Sturmian bounds for H₆⁵⁺ as a piece of the face-centred cubic lattice

Nuclei 1–6, each of charge 1, are fixed at (0,0,2), (0,1,1), (1,0,1), (1,1,0), (1,1,2) and (2,2,2), in units of 2/√2. An electron in ℝ³, at distances r₁, …, r₆ from them, has H = −½Δ − 1/r₁ − … − 1/r₆ in atomic units. We enclose its ground energy E.

Bounds are rounded outwards (lower ones down, upper ones up), and the ratios Mv/v up for E's lower bound and down for its upper one. Gaps and percentages of −E come from the printed bounds.

The point group Cs makes the sites within {2,3} equivalent. The table gives the distances Rᵢⱼ, the potential of the other charges Zⱼ, and ⟨H⟩ (rounded up) in each nucleus's own 1s orbital. Distances, overlaps and matrices are shown rounded, but used unrounded.
site | to 1 | to 2 | to 3 | to 4 | to 5 | to 6 | Σ Zⱼ/Rᵢⱼ | 1s energy
1 | 0 | 2 | 2 | 3.46 | 2 | 4 | 2.04 | −2.45
2 | 2 | 0 | 2 | 2 | 2 | 3.46 | 2.29 | −2.67
4 | 3.46 | 2 | 2 | 0 | 2.83 | 3.46 | 1.93 | −2.36
5 | 2 | 2 | 2 | 2.83 | 0 | 2 | 2.35 | −2.73
6 | 4 | 3.46 | 3.46 | 3.46 | 2 | 0 | 1.62 | −2.08
Site 5 gives E ≤ −2.73, and merging all 6 units of charge gives E ≥ −18.

In the inner product of −½Δ + k²/2, k/rᵢ = Σₙ Pᵢₙ/n, where Pᵢₙ projects on the n² Sturmians of shell n about site i (hydrogen orbitals, all with exponent k). So H ≥ −k²/2 exactly when K = Σ ZᵢPᵢₙ/n is at most k (Birman–Schwinger). Past shell N, replacing 1/n by 1/(N+1) raises K and gives a lower bound on E, while replacing it by 0 gives an upper bound. As Σₙ Pᵢₙ = 1, either leaves a finite matrix.

For N = 1, K ≤ 3 + ½Σ ZᵢPᵢ₁, and that sum's nonzero eigenvalues are those of Mᵢⱼ = S(Rᵢⱼ)Zⱼ, with the overlap S(R) = (1+kR)e^(−kR). For a positive v, the top one lies between the least and greatest (Mv)ᵢ/vᵢ (Collatz–Wielandt). At k = 3.55, S(2) = 0.0067 and the rest are under 0.0005. With v = 1 the greatest ratio is 1.028. So K ≤ 3 + 1.028/2 ≤ 3.55, and E ≥ −6.30125.
For the upper bound, K ≥ Σ ZᵢPᵢ₁. At k = 1.6, S(2) = 0.171, S(2.83) = 0.060, S(3.46) = 0.026 and S(4) = 0.012. Here are M, with its columns summed over equivalent sites, and a v:
M | 1 | 2,3 | 4 | 5 | 6 | v | Mv/v
1 | 1 | 0.342 | 0.026 | 0.171 | 0.012 | 11 | 1.617
2 | 0.171 | 1.171 | 0.171 | 0.171 | 0.026 | 13 | 1.602
4 | 0.026 | 0.342 | 1 | 0.060 | 0.026 | 9 | 1.619
5 | 0.171 | 0.342 | 0.060 | 1 | 0.171 | 12 | 1.644
6 | 0.012 | 0.051 | 0.026 | 0.171 | 1 | 5 | 1.617
So K reaches 1.602 ≥ 1.6, and E ≤ −1.28.

More shells, with k tuned, give these bounds in interval arithmetic. Only functions invariant under Cs are needed, as the ground state is positive.
N | functions | tail 6/(N+1) | lower | upper | gap/(−E) | time
1 | 5 | 3 | −6.17 | −1.29 | 156% | 20 ms
2 | 21 | 2 | −3.82 | −2.02 | 57% | 20 ms
3 | 54 | 3/2 | −3.30 | −2.62 | 22% | 20 ms
4 | 110 | 6/5 | −3.19 | −2.94 | 8.0% | 30 ms
6 | 315 | 6/7 | −3.148 | −3.110 | 1.2% | 70 ms
8 | 684 | 2/3 | −3.141 | −3.125 | 0.51% | 0.3 s
11 | 1650 | 1/2 | −3.1373 | −3.1312 | 0.19% | 2.4 s
From N = 6 to 11 the gap falls like N^−3.0. The upper bound passes site 5's −2.73 by N = 4. An uncertified Ritz calculation in 294 Gaussians gives −3.1351.

A cut only misprices the weight beyond it. Here, uncertified, are the N = 11 trial state's weights ⟨Pᵢₙ⟩ in percent, the Gaussians' ⟨1/rᵢ⟩ = −∂E/∂Zᵢ, and the same derivative of the N = 2 lower bound.
site | n=1 | 2 | 3 | 4 | 5 | 6 | 7 | n>7 | ⟨1/rᵢ⟩ | at N=2
1 | 9.2 | 23.5 | 36.8 | 23.7 | 3.9 | 0.8 | 0.6 | 1.5 | 0.614 | 1.08
2 | 20.7 | 33.4 | 31.8 | 11.1 | 0.7 | 0.9 | 0.4 | 1.0 | 0.780 | 1.22
4 | 4.6 | 14.6 | 31.1 | 32.0 | 12.6 | 2.1 | 0.8 | 2.2 | 0.508 | 0.921
5 | 21.3 | 31.5 | 31.0 | 13.0 | 1.0 | 0.8 | 0.3 | 1.1 | 0.779 | 1.16
6 | 0.6 | 3.1 | 12.6 | 27.8 | 31.4 | 16.9 | 3.6 | 4.0 | 0.353 | 0.793
So ⟨−½Δ⟩ ≈ −3.135 + 0.614 + 2×0.780 + 0.508 + 0.779 + 0.353 ≈ 0.68. Cutting only some sites from 8 shells to 2 drops the lower bound from −3.141 to −3.332 for {6} (6.1% of −E), −3.241 for {4} (3.2%), −3.206 for {2,3} (2.1%), −3.199 for {1} (1.9%) and −3.174 for {5} (1.1%).

Changing the charge of {1}, at N = 8:
charge | E
0.25 | [−2.733, −2.718]
0.5 | [−2.860, −2.846]
0.75 | [−2.995, −2.980]
1 | [−3.141, −3.125]
1.25 | [−3.307, −3.287]
1.5 | [−3.515, −3.479]
E is concave in it, with slope −⟨1/r₁⟩. So the chords from 1 to 0.5 and 1.25 prove 0.53 ≤ ⟨1/r₁⟩ ≤ 0.728.